# Onsager's bound, improved by the squares of the random-phase approximation: one C–F σ bond and two unpaired electrons of CF⁻ at 1.61 Å

CF⁻, with its nuclei 1.61 Å apart along z. We keep 4 electrons in 4 localized ROHF/cc-pVDZ orbitals of the triplet, and freeze the other 12. Filled in the mean field: 1 = σ(C–F). Half filled: 2 = px(C), 3 = py(C). Empty: 4 = σ*(C–F).

H = Σ h_pq E_pq + ½ Σ (pq|rs) (E_pq E_rs − δ_qr E_ps), where E_pq = a†_p↑ a_q↑ + a†_p↓ a_q↓. It is defined by these rounded integrals, in units of 5 millihartree, with h_pq = h_qp and (pq|rs) = (qp|rs) = (rs|pq). Any others are zero.
h11 = −439, h22 = −257, h33 = −257, h44 = −270, h14 = 8
(11|11) = 175, (11|22) = 76, (11|33) = 76, (11|44) = 116, (22|22) = 107, (22|33) = 97, (22|44) = 99, (33|33) = 107, (33|44) = 99, (44|44) = 121
(12|12) = 1, (13|13) = 1, (14|14) = 29, (23|23) = 5, (24|24) = 6, (34|34) = 6
(11|14) = −34, (22|14) = 14, (33|14) = 14, (44|14) = 4
(12|24) = 2, (13|34) = 2

Proved bounds are rounded outwards, the gaps between them come from the printed numbers, and a number after “at most” is rounded up. Means, estimates and other approximate numbers below are rounded one at a time, so a list of them can miss its exact total in the last digit, and one that shows as zero may just be small. The bounds and gains that are used to compare choices come from unrounded coefficients, so a proof with rounded ones can differ from them. Choices that are combined are tuned again together, so their gains do not simply add.

The aim is to bound the lowest energy E of 4 electrons from below, by writing H as nonnegative operators plus a one-electron operator. Write E12 for E_pq with p = 1 and q = 2, n1 = E11, T12 = E12 + E21 and |A|² = A†A.

## The repulsion as a sum of squares

Measure the densities from their mean-field values: δn1 = n1 − 2, δn2 = n2 − 1, δn3 = n3 − 1 and δn4 = n4. Let X_pq be δn_p for p = q and T_pq for p < q, and W = ½ Σ (pq|rs) X_pq X_rs, summed over p ≤ q and r ≤ s. Then H − W = Σ h_pq E_pq + J − S. Here J is the mean field's Hartree potential less its Hartree energy, and S = ½ Σ (pr|rq) E_pq is the self-interaction:
J = −858 + 502 n1 + 356 n2 + 356 n3 + 430 n4 − 40 T14
S = 103 n1 + 59.5 n2 + 59.5 n3 + 81 n4 − 13 T14

Completing the square in each X in turn (a Cholesky factorization) writes W as a sum of squares of Hermitian operators, whose weights are all positive: δn1 88, δn2 37, δn3 9.3, δn4 4.9, T12 0.50, T13 0.50, T14 3.2, T23 2.5, T24 1.0, T34 1.0. Dropping W, as Onsager did, leaves
H ≥ −858 − 40 n1 + 39.5 n2 + 39.5 n3 + 79 n4 − 19 T14
A one-electron operator is least when the lowest eigenvectors of its matrix are filled with two electrons each. Its eigenvalues, rounded down, are −42.96, 39.5, 39.5 and 81.95, so E ≥ −858 − 2·42.96 + 2·39.5 = −864.92. Here and below, weights and slacks are shown rounded, but the weights' signs and the bounds on the eigenvalues were checked in exact arithmetic.

## A trial state

H is small enough to diagonalize numerically, so we use the ground state and its energy to choose a short trial state, allowing up to seven configurations and 26 determinants in all. For an upper bound, mix these configurations, where |2↑↑0⟩ means a†_1↑ a†_1↓ a†_2↑ a†_3↑ acting on the vacuum, and so on:
φ1 = |2↑↑0⟩
φ2 = |0↑↑2⟩
φ3 = |↑↑↓↑⟩ + |↑↓↑↑⟩ − 2|↓↑↑↑⟩
The determinant |2↑↑0⟩ has the energy −2·439 − 257 − 257 + 175 + 2·76 + 2·76 + 97 − 1 − 1 − 5 = −823. By the Slater–Condon rules, the lower triangle of ⟨φi|H + 823|φj⟩ is
φ1: 0
φ2: 29, 366
φ3: −8, 84, 836
Take ψ = 50 φ1 − 4 φ2 + φ3. Then ⟨ψ|H + 823|ψ⟩ = −6380 and ⟨ψ|ψ⟩ = 2522, so E ≤ −823 − 6380/2522 ≤ −825.52.

## Where the slack is

Dropping W treats every X as if it could stay at zero. But in |2↑↑0⟩ a transition density T_ia, from an orbital i to an emptier orbital a, has ⟨T_ia²⟩ = n_i − n_a, so the loss should be near ½ Σ (n_i − n_a)(ia|ia) = 0.5·1 + 0.5·1 + 29 + 0.5·6 + 0.5·6 = 36. The bounds are in fact about 39.40 apart, of which ⟨W⟩ in ψ is 33.06, and 6.33 is the one-electron operator's mean in ψ above its minimum. Rounding accounts for the remaining 0.01.

## Squares that nearly vanish on the ground state

The de-excitation E_ia gives zero on the mean-field state, so a square built around it wastes little. With a little T_ia added, w E_ia + c T_ia = (w + c) E_ia + c E_ai has the form of an annihilation operator of the random-phase approximation. For any C = Σ c_pq X_pq and w > 0,
|w E_ia + C|²/w = w E_ai E_ia + ½ (T_ia C + C T_ia) + C²/w + ½ [E_ai − E_ia, C].
The two middle terms come out of W. The commutator is a one-electron operator, by [E_pq, E_rs] = δ_qr E_ps − δ_ps E_rq. The first term has to be paid for by the gap between the two orbitals' levels, which are the coefficients of n_i and n_a in the bound on H above. The operator E_ai E_ia is at most 2, and vanishes if a is empty or i is full, so for any split w = u + v with u, v ≥ 0,
2u (2 − n_i) + 2v n_a − w E_ai E_ia ≥ 0.
Subtracting this from H raises level i by 2u and lowers level a by 2v. For an estimate take C = c T_ia alone. It uses up the term ½ K T_ia² of W, where K = (ia|ia), when c + c²/w = K/2, and its commutator c (n_a − n_i) then gains c for each electron that i has more than a. The levels meet when 2w + 2c reaches their gap Δ, which gives c = KΔ/(2K + 2Δ).

| excitation i → a | K | Δ | c | w | estimated gain |
| --- | --- | --- | --- | --- | --- |
| 1 → 2 | 1 | 79.5 | 0.5 | 39.3 | 0.5 |
| 1 → 3 | 1 | 79.5 | 0.5 | 39.3 | 0.5 |
| 1 → 4 | 29 | 119 | 11.66 | 47.8 | 23.3 |
| 2 → 4 | 6 | 39.5 | 2.604 | 17.1 | 2.6 |
| 3 → 4 | 6 | 39.5 | 2.604 | 17.1 | 2.6 |

Excitations that share an orbital have to share its distance from the Fermi level, so begin with the best set that share none, leaving out any that gains under a tenth as much as the largest. That is 1 → 4 alone, for an estimated gain of 23.3. Once T_ia² is used up, W can stay positive only if its other terms with T_ia go too. So each further X_pq enters C with about (ia|pq)/(1 + 2c/w), less whatever any other squares already take of that coupling. Since all the levels have to fit around one Fermi level, we take w and its split into u and v from a numerical optimization of every coefficient, and then tune them to suit this rule for C.

For 1 → 4 take u = 24 and v = 9.4:
96 − 48 n1 + 18.8 n4 − 33.4 E41E14 ≥ 0
|33.4 E14 + C14|²/33.4 ≥ 0, with C14 = 10.92 T14 − 20.6 δn1 + 8.5 δn2 + 8.5 δn3 + 2.4 δn4
½ [E41 − E14, C14] = −10.92 n1 + 10.92 n4 − 11.5 T14

Subtract all these nonnegative operators from H. An exact Cholesky factorization confirms that what remains of W is still a sum of squares. Its terms in the T_ia² are roughly
0.50 T12² + 0.50 T13² + 0.0097 T14² + 3.0 T24² + 3.0 T34²
Dropping it leaves
H ≥ −954 + 18.92 n1 + 39.5 n2 + 39.5 n3 + 49.28 n4 − 7.5 T14
Its eigenvalues, rounded down, are 17.16, 39.5, 39.5 and 51.03, so E ≥ −954 + 2·17.16 + 2·39.5 = −840.68.

The lower bound is at most 15.16 below the upper bound. Evaluating each nonnegative part in ψ shows where that slack lies.

| part | slack |
| --- | --- |
| the bound on E41E14 | 0.53 |
| the square for 1 → 4 | 4.07 |
| what remains of W | 7.12 |
| the one-electron part | 3.43 |
| rounding of the total and of the rows above | 0.01 |

## What to add next

- A square for another excitation takes its exchange integral out of W, but competes for the same gaps.
- The bound on E_ai E_ia is loose when both electrons have moved from i to a. Squares of pair operators can put that slack to use. A plain square leaves a loss of K − 2c = K²/(K + Δ), which is roughly twice the pair's true correlation energy, so they should win back about half of that.
- Any sum q of the δn is an integer, so q(q + 1) ≥ 0 and q(q − 1) ≥ 0. Subtracting a multiple of the first spends some of W to lower those orbitals' levels, and of the second to raise them, which can leave more room for u and v.
- A leftover term in T_ia lets the one-electron part mix i and a without paying any repulsion. Centring the squares on another density adds that density's potential, which can cancel the term.

With every coefficient optimized numerically, the inequalities used so far would give about −839.75. The table has a selection of candidates. The last column is how much each candidate would add to that, optimized in the same way (computed, not proved).

| candidate | evidence | gain |
| --- | --- | --- |
| a square for 1 → 2 | what remains of W's T12² term is 0.5 in ψ, and level 2 is now 20.6 above level 1 | 0.66 |
| a square for 1 → 3 | what remains of W's T13² term is 0.5 in ψ, and level 3 is now 20.6 above level 1 | 0.66 |
| a square for 2 → 4 | what remains of W's T24² term is 3.0 in ψ, and level 4 is now 9.8 above level 2 | 0.03 |
| a square for 3 → 4 | what remains of W's T34² term is 3.0 in ψ, and level 4 is now 9.8 above level 3 | 0.03 |
| pair squares for 1 → 4 | ½ K²/(K + Δ) ≈ 2.84 | 4.51 |
| a downward shift of level 2 | now at 39.5 | 0.00 |
| an upward shift of level 2 | now at 39.5 | 0.00 |
| a downward shift of level 3 | now at 39.5 | 0.00 |
| an upward shift of level 3 | now at 39.5 | 0.00 |
| new centres | T14 has the coefficient −7.5, and level 4 is now 30.4 above level 1 | 3.92 |

Go through the best candidates in order of gain, keeping each that still adds enough to those already kept, up to three now and two more in a second and last round. What counts as enough is set afresh in each round, from its best gain and the distance to the upper bound. Take pair squares for 1 → 4 and new centres, for a bound of about −833.54.

After that the others would add: a square for 1 → 2, 0.33; a square for 1 → 3, 0.33; a square for 2 → 4, 1.58; a square for 3 → 4, 1.58; a downward shift of level 2, 0.00; an upward shift of level 2, 0.00; a downward shift of level 3, 0.00; an upward shift of level 3, 0.00.

Take a square for 2 → 4 and a square for 3 → 4 as well, for a bound of about −830.26.

## The improved proof

Start again from Onsager's form of H, with new weights and with operators D in place of the C. The weights are found as before, and the D follow the same rule as the C. With that rule and the rounding, the proof can fall short of the optimized bound.

With the pair operator P_p = a_p↓ a_p↑, the bound on E_ai E_ia still holds after subtracting 2u |P_i†|² + 2v |P_a|². Put in their place 2u |P_i† + t P_a†|² + 2v |P_a + t P_i|², which nearly vanish if −t is near the amplitude for moving the pair from i to a. Since 2 (P_a†P_i + P_i†P_a) = T_ia² − 2 E_ai E_ia + n_a − n_i, 2|P_i|² ≤ n_i and 2|P_a†|² ≤ 2 − n_a, that gives
2u (2 − n_i) + 2v n_a + ½ s (T_ia² + n_a − n_i) + u t² (2 − n_a) + v t² n_i − w E_ai E_ia ≥ 0,
where s = 2 (u + v) t and w = u + v + s. We round u t² and v t² up.

For 1 → 4 take u = 38.2, v = 0 and s = 10, so that t ≈ 0.13:
154.12 − 81.4 n1 + 4.34 n4 + 5 T14² − 48.2 E41E14 ≥ 0
|48.2 E14 + D14|²/48.2 ≥ 0, with D14 = 8.12 T14 − 25.4 δn1 + 10.5 δn2 + 10.5 δn3 + 3 δn4
½ [E41 − E14, D14] = −8.12 n1 + 8.12 n4 − 14.2 T14

For 2 → 4 take u = 0 and v = 4.7:
9.4 n4 − 4.7 E42E24 ≥ 0
|4.7 E24 + D24|²/4.7 ≥ 0, with D24 = 2.07 T24 + 1.1 T12
½ [E42 − E24, D24] = −2.07 n2 + 2.07 n4 + 0.55 T14

For 3 → 4 take u = 0 and v = 4.7:
9.4 n4 − 4.7 E43E34 ≥ 0
|4.7 E34 + D34|²/4.7 ≥ 0, with D34 = 2.07 T34 + 1.1 T13
½ [E43 − E34, D34] = −2.07 n3 + 2.07 n4 + 0.55 T14

To recentre, replace each X by X − x in the D and in what remains of W, and each E_ia in its square by E_ia − x_ia/2. These squares stay nonnegative, and the commutators don't change. The x are tuned numerically along with the weights, and x_ia tends to have the opposite sign to the leftover coefficient of T_ia:
−0.04 for δn1, 0.04 for δn4, 0.1 for T14
The old squares minus the new ones is linear in the X, and joins the one-electron part. It is Σ (pq|rs) x_pq (X_rs − ½ x_rs) + ½ Σ (w − 2s) x_ia (T_ia − ½ x_ia). That comes to
6.4613 − 5.76 n1 + 2.32 n2 + 2.32 n3 + 0.6 n4 + 5.83 T14

Subtract all these nonnegative operators from H. An exact Cholesky factorization confirms that what remains of W is still a sum of squares. Its terms in the T_ia² are roughly
0.24 T12² + 0.24 T13² + 0.012 T14² + 0.018 T24² + 0.018 T34²
Dropping it leaves
H ≥ −1005.6587 + 43.76 n1 + 43.89 n2 + 43.89 n3 + 44.2 n4 − 0.07 T14
Its eigenvalues, rounded down, are 43.74, 43.89, 43.89 and 44.21, so E ≥ −1005.6587 + 2·43.74 + 2·43.89 = −830.3987.

The lower bound is at most 4.88 below the upper bound. Evaluating each nonnegative part in ψ shows where that slack lies.

| part | slack |
| --- | --- |
| the bound on E41E14 | 0.33 |
| the square for 1 → 4 | 1.11 |
| the bound on E42E24 | 0.11 |
| the square for 2 → 4 | 1.09 |
| the bound on E43E34 | 0.11 |
| the square for 3 → 4 | 1.09 |
| what remains of W | 0.99 |
| the one-electron part | 0.04 |
| rounding of the total and of the rows above | 0.01 |

## Result

So, rounding outwards, −830.40 ≤ E ≤ −825.52 is proved for this Hamiltonian. The window is 4.88 wide (about 24 millihartree), against the 2.52 by which the upper bound lies below the mean-field determinant. Diagonalizing in floating point gives E ≈ −825.54, which isn't part of the proof.

# The same method for 7 electrons in 5 orbitals of the radical N=CS[S]

The radical CH₂NS₂ (SMILES N=CS[S], with its heavy atoms numbered from the left). It lies in the xy plane. Bond lengths in Å: S3–S4 1.95. We keep 7 electrons in 5 localized ROHF/6-31G* orbitals of the doublet, and freeze the other 40. Filled in the mean field: 1 = σ(S3–S4), 2 = πz(S3–S4), 3 = p(S4). Half filled: 4 = πz*(S3–S4). Empty: 5 = σ*(S3–S4).

H = Σ h_pq E_pq + ½ Σ (pq|rs) (E_pq E_rs − δ_qr E_ps), where E_pq = a†_p↑ a_q↑ + a†_p↓ a_q↓. It is defined by these rounded integrals, in units of 10 millihartree, with h_pq = h_qp and (pq|rs) = (qp|rs) = (rs|pq). Any others are zero.
h11 = −329, h22 = −245, h33 = −253, h44 = −240, h55 = −235, h13 = 1, h15 = 8, h24 = 16, h35 = 1
(11|11) = 60, (11|22) = 40, (11|33) = 39, (11|44) = 37, (11|55) = 46, (22|22) = 41, (22|33) = 27, (22|44) = 30, (22|55) = 36, (33|33) = 46, (33|44) = 38, (33|55) = 36, (44|44) = 41, (44|55) = 35, (55|55) = 42
(12|12) = 4, (13|13) = 2, (14|14) = 1, (15|15) = 10, (23|23) = 1, (24|24) = 7, (25|25) = 2, (34|34) = 2, (35|35) = 2, (45|45) = 2
(11|15) = 1, (11|24) = −1, (22|15) = 5, (22|24) = 5, (33|15) = −8, (33|24) = −7, (44|15) = −5, (44|24) = −6, (55|24) = −1
(12|14) = −1, (12|25) = 1, (12|45) = 2, (13|35) = −2, (14|25) = 1, (14|45) = −1, (15|24) = 6, (23|34) = −1

The aim is to bound the lowest energy E of 7 electrons from below, by writing H as nonnegative operators plus a one-electron operator.

## The repulsion as a sum of squares

Measure the densities from their mean-field values: δn1 = n1 − 2, δn2 = n2 − 2, δn3 = n3 − 2, δn4 = n4 − 1 and δn5 = n5. Then H − W = Σ h_pq E_pq + J − S.
J = −948.5 + 315 n1 + 246 n2 + 262 n3 + 251 n4 + 271 n5 − 9 T15 − 12 T24
S = 38.5 n1 + 27.5 n2 + 26.5 n3 + 26.5 n4 + 29 n5 − 0.5 T15 − 1.5 T24

With exact Coulomb integrals W would be a sum of squares, but with these rounded ones, completing squares in the order δn1, δn2, δn3, δn4, δn5, T12, T13, T14, T15, T23, T24, T25 gives the last of them the weight −0.17. A numerical search for a cheap repair leads us to add 0.25 T13² + 0.25 T14² to W, and take it off again with T13² ≤ 8 − 2 n1 − 2 n3 and T14² ≤ 8 − 2 n1 − 2 n4. These hold because T_pq² is at most 0, 1, 4, 1 and 0 when orbitals p and q hold 0, 1, 2, 3 and 4 electrons.

Completing the square in each X in turn (a Cholesky factorization) writes W as a sum of squares of Hermitian operators, whose weights are all positive: δn1 30, δn2 7.2, δn3 10, δn4 3.6, δn5 1.5, T12 2.0, T13 1.3, T14 0.63, T15 2.3, T23 0.50, T24 0.55, T25 0.25, T34 0.50, T35 0.20, T45 0.40. Dropping W, as Onsager did, leaves
H ≥ −952.5 − 51.5 n1 − 26.5 n2 − 17 n3 − 15 n4 + 7 n5 + T13 − 0.5 T15 + 5.5 T24 + T35
Its eigenvalues, rounded down, are −51.54, −28.71, −17.02, −12.8 and 7.04, so E ≥ −952.5 − 2·51.54 − 2·28.71 − 2·17.02 − 12.8 = −1159.84.

## A trial state

H is small enough to diagonalize numerically, so we use the ground state and its energy to choose a short trial state, allowing up to seven configurations and 26 determinants in all. For an upper bound, mix these configurations, where |222↑0⟩ means a†_1↑ a†_1↓ a†_2↑ a†_2↓ a†_3↑ a†_3↓ a†_4↑ acting on the vacuum, and so on:
φ1 = |222↑0⟩
φ2 = |022↑2⟩
φ3 = |↑↑22↓⟩ − |↓↑22↑⟩
φ4 = |2↑220⟩
φ5 = |22↑↑↓⟩ − |22↓↑↑⟩
φ6 = |220↑2⟩
φ7 = |202↑2⟩
The determinant |222↑0⟩ has the energy −2·329 − 2·245 − 2·253 − 240 + 60 + 41 + 46 + 4·40 + 4·39 + 2·37 + 4·27 + 2·30 + 2·38 − 2·4 − 2·2 − 1 − 2·1 − 7 − 2 = −1137. By the Slater–Condon rules, the lower triangle of ⟨φi|H + 1137|φj⟩ is
φ1: 0
φ2: 10, 141
φ3: 11, 10, 198
φ4: −1, 0, 19, 23
φ5: −2, 0, 0, 0, 60
φ6: 2, 2, 0, 0, −2, 72
φ7: 2, 4, −3, 0, 0, 1, 82
Take ψ = 50 φ1 − 3 φ2 − 3 φ3 + 4 φ4 + 2 φ5 − φ6 − φ7. Then ⟨ψ|H + 1137|ψ⟩ = −3935 and ⟨ψ|ψ⟩ = 2553, so E ≤ −1137 − 3935/2553 ≤ −1138.54.

## Where the slack is

Dropping W treats every X as if it could stay at zero. But in |222↑0⟩ a transition density T_ia, from an orbital i to an emptier orbital a, has ⟨T_ia²⟩ = n_i − n_a, so the loss should be near ½ Σ (n_i − n_a)(ia|ia) = 0.5·1 + 10 + 0.5·7 + 2 + 0.5·2 + 2 + 0.5·2 = 20. The bounds are in fact about 21.30 apart, of which ⟨W⟩ in ψ is 18.63, and 2.41 is the one-electron operator's mean in ψ above its minimum. Making W positive costs 0.26.

## Squares that nearly vanish on the ground state

| excitation i → a | K | Δ | c | w | estimated gain |
| --- | --- | --- | --- | --- | --- |
| 1 → 4 | 1 | 36.5 | 0.5 | 17.8 | 0.5 |
| 1 → 5 | 10 | 58.5 | 4.27 | 25.0 | 8.5 |
| 2 → 4 | 7 | 11.5 | 2.2 | 3.6 | 2.2 |
| 2 → 5 | 2 | 33.5 | 0.94 | 15.8 | 1.9 |
| 3 → 4 | 2 | 2 | 0.5 | 0.5 | 0.5 |
| 3 → 5 | 2 | 24 | 0.9 | 11.1 | 1.8 |
| 4 → 5 | 2 | 22 | 0.9 | 10.1 | 0.9 |

Excitations that share an orbital have to share its distance from the Fermi level, so begin with the best set that share none, leaving out any that gains under a tenth as much as the largest. That is 1 → 5 and 2 → 4, for an estimated gain of 10.7. Once T_ia² is used up, W can stay positive only if its other terms with T_ia go too. So each further X_pq enters C with about (ia|pq)/(1 + 2c/w), less whatever any other squares already take of that coupling.

For 1 → 5 take u = 16 and v = 5.1:
64 − 32 n1 + 10.2 n5 − 21.1 E51E15 ≥ 0
|21.1 E15 + C15|²/21.1 ≥ 0, with C15 = 4.16 T15 + 0.8 δn1 + 3.4 δn2 − 5.5 δn3 − 3.3 δn4 + 0.1 δn5 + 3.97 T24
½ [E51 − E15, C15] = −4.16 n1 + 4.16 n5 + 0.35 T15

For 2 → 4 take u = 1.9 and v = 0:
7.6 − 3.8 n2 − 1.9 E42E24 ≥ 0
|1.9 E24 + C24|²/1.9 ≥ 0, with C24 = 1.52 T24 − 0.5 δn1 + 1.4 δn2 − 1.9 δn3 − 1.8 δn4 − 0.4 δn5 + 0.18 T15
½ [E42 − E24, C24] = −1.52 n2 + 1.52 n4 + 1.6 T24

Subtract all these nonnegative operators from H. An exact Cholesky factorization confirms that what remains of W is still a sum of squares. Its terms in the T_ia² are roughly
0.75 T14² + 0.0028 T15² + 0.017 T24² + 1.0 T25² + 1.0 T34² + 1.0 T35² + 1.0 T45²
Dropping it leaves
H ≥ −1024.1 − 15.34 n1 − 21.18 n2 − 17 n3 − 16.52 n4 − 7.36 n5 + T13 − 0.85 T15 + 3.9 T24 + T35
Its eigenvalues, rounded down, are −23.4, −17.63, −14.89, −14.31 and −7.19, so E ≥ −1024.1 − 2·23.4 − 2·17.63 − 2·14.89 − 14.31 = −1150.25.

The lower bound is at most 11.71 below the upper bound.

| part | slack |
| --- | --- |
| the bound on E51E15 | 0.20 |
| the square for 1 → 5 | 0.68 |
| the bound on E42E24 | 0.03 |
| the square for 2 → 4 | 1.68 |
| making W positive | 0.26 |
| what remains of W | 6.84 |
| the one-electron part | 2.03 |
| rounding of the total and of the rows above | −0.01 |

## What to add next

With every coefficient optimized numerically, the inequalities used so far would give about −1149.90. The table has a selection of candidates. The last column is how much each candidate would add to that, optimized in the same way (computed, not proved).

| candidate | evidence | gain |
| --- | --- | --- |
| a square for 1 → 4 | what remains of W's T14² term is 0.7 in ψ, and level 4 is now 1.2 below level 1 | 0.36 |
| a square for 2 → 5 | what remains of W's T25² term is 1.9 in ψ, and level 5 is now 13.8 above level 2 | 1.22 |
| a square for 3 → 4 | what remains of W's T34² term is 1.0 in ψ, and level 4 is now 0.5 above level 3 | 0.24 |
| a square for 3 → 5 | what remains of W's T35² term is 1.9 in ψ, and level 5 is now 9.6 above level 3 | 1.59 |
| a square for 4 → 5 | what remains of W's T45² term is 1.0 in ψ, and level 5 is now 9.2 above level 4 | 0.99 |
| pair squares for 1 → 5 | ½ K²/(K + Δ) ≈ 0.73 | 0.61 |
| a downward shift of levels 1 and 5 | now at −15.3 and −7.4 | 0.00 |
| an upward shift of levels 1 and 5 | now at −15.3 and −7.4 | 0.00 |
| a downward shift of level 4 | now at −16.5 | 0.00 |
| an upward shift of level 4 | now at −16.5 | 0.40 |
| new centres | T24 has the coefficient 3.9, and level 4 is now 4.7 above level 2 | 2.09 |

Take new centres, a square for 3 → 5 and a square for 2 → 5, for a bound of about −1145.06.

After that the others would add: a square for 1 → 4, 0.15; a square for 3 → 4, 0.13; a square for 4 → 5, 0.66; pair squares for 1 → 5, 0.65; a downward shift of levels 1 and 5, 0.00; an upward shift of levels 1 and 5, 0.00; a downward shift of level 4, 0.00; an upward shift of level 4, 0.28. None of these is much more than a tenth of the distance to the upper bound, so stop there.

## The improved proof

Start again from Onsager's form of H, with new weights and with operators D in place of the C.

For 1 → 5 take u = 15.4 and v = 1.5:
61.6 − 30.8 n1 + 3 n5 − 16.9 E51E15 ≥ 0
|16.9 E15 + D15|²/16.9 ≥ 0, with D15 = 3.99 T15 + 0.8 δn1 + 3.1 δn2 − 5 δn3 − 3 δn4 + 0.1 δn5 + 3.44 T24
½ [E51 − E15, D15] = −3.99 n1 + 3.99 n5 + 0.35 T15

For 2 → 4 take u = 5.2 and v = 0:
20.8 − 10.4 n2 − 5.2 E42E24 ≥ 0
|5.2 E24 + D24|²/5.2 ≥ 0, with D24 = 2.01 T24 − 0.7 δn1 + 2.1 δn2 − 2.8 δn3 − 2.7 δn4 − 0.6 δn5 + 0.53 T15
½ [E42 − E24, D24] = −2.01 n2 + 2.01 n4 + 2.4 T24

For 3 → 5 take u = 0 and v = 3.9:
7.8 n5 − 3.9 E53E35 ≥ 0
|3.9 E35 + D35|²/3.9 ≥ 0, with D35 = 0.82 T35 − 1.4 T13
½ [E53 − E35, D35] = −0.82 n3 + 0.82 n5 − 0.7 T15

For 2 → 5 take u = 0 and v = 2.3:
4.6 n5 − 2.3 E52E25 ≥ 0
|2.3 E25 + D25|²/2.3 ≥ 0, with D25 = 0.75 T25 + 0.6 T12 + 0.6 T14
½ [E52 − E25, D25] = −0.75 n2 + 0.75 n5 + 0.3 T15

To recentre, replace each X by X − x in the D and in what remains of W, and each E_ia in its square by E_ia − x_ia/2. The x are tuned numerically along with the weights, and x_ia tends to have the opposite sign to the leftover coefficient of T_ia:
−0.04 for δn1, −0.06 for δn2, −0.12 for δn3, 0.18 for δn4, 0.04 for δn5, −0.12 for T13, 0.12 for T15, −0.34 for T24, −0.24 for T35
The old squares minus the new ones is linear in the X, and joins the one-electron part. It is Σ (pq|rs) x_pq (X_rs − ½ x_rs) + ½ Σ w x_ia (T_ia − ½ x_ia), plus 2ε x_pq (T_pq − ½ x_pq) for each term ε T_pq² that was added to W. That comes to
−1.02348 − 0.52 n1 − 1.56 n2 + n3 + 2.38 n4 + 0.18 T13 − 0.106 T15 − 3.084 T24 − 0.708 T35

Subtract all these nonnegative operators from H. An exact Cholesky factorization confirms that what remains of W is still a sum of squares. Its terms in the T_ia² are roughly
0.59 T14² + 0.014 T15² + 0.013 T24² + 0.0054 T25² + 1.0 T34² + 0.0076 T35² + 1.0 T45²
Dropping it leaves
H ≥ −1035.92348 − 17.23 n1 − 14.9 n2 − 15.18 n3 − 14.63 n4 − 13.96 n5 + 1.18 T13 − 0.556 T15 + 0.016 T24 + 0.292 T35
Its eigenvalues, rounded down, are −17.87, −14.91, −14.65, −14.63 and −13.86, so E ≥ −1035.92348 − 2·17.87 − 2·14.91 − 2·14.65 − 14.63 = −1145.41348.

The lower bound is at most 6.88 below the upper bound.

| part | slack |
| --- | --- |
| the bound on E51E15 | 0.13 |
| the square for 1 → 5 | 0.91 |
| the bound on E42E24 | 0.08 |
| the square for 2 → 4 | 1.21 |
| the bound on E53E35 | 0.12 |
| the square for 3 → 5 | 0.28 |
| the bound on E52E25 | 0.08 |
| the square for 2 → 5 | 0.73 |
| making W positive | 0.26 |
| what remains of W | 2.85 |
| the one-electron part | 0.24 |
| rounding of the total and of the rows above | −0.01 |

## Result

So, rounding outwards, −1145.42 ≤ E ≤ −1138.54 is proved for this Hamiltonian. The window is 6.88 wide (about 69 millihartree), against the 1.54 by which the upper bound lies below the mean-field determinant. Diagonalizing in floating point gives E ≈ −1138.62, which isn't part of the proof.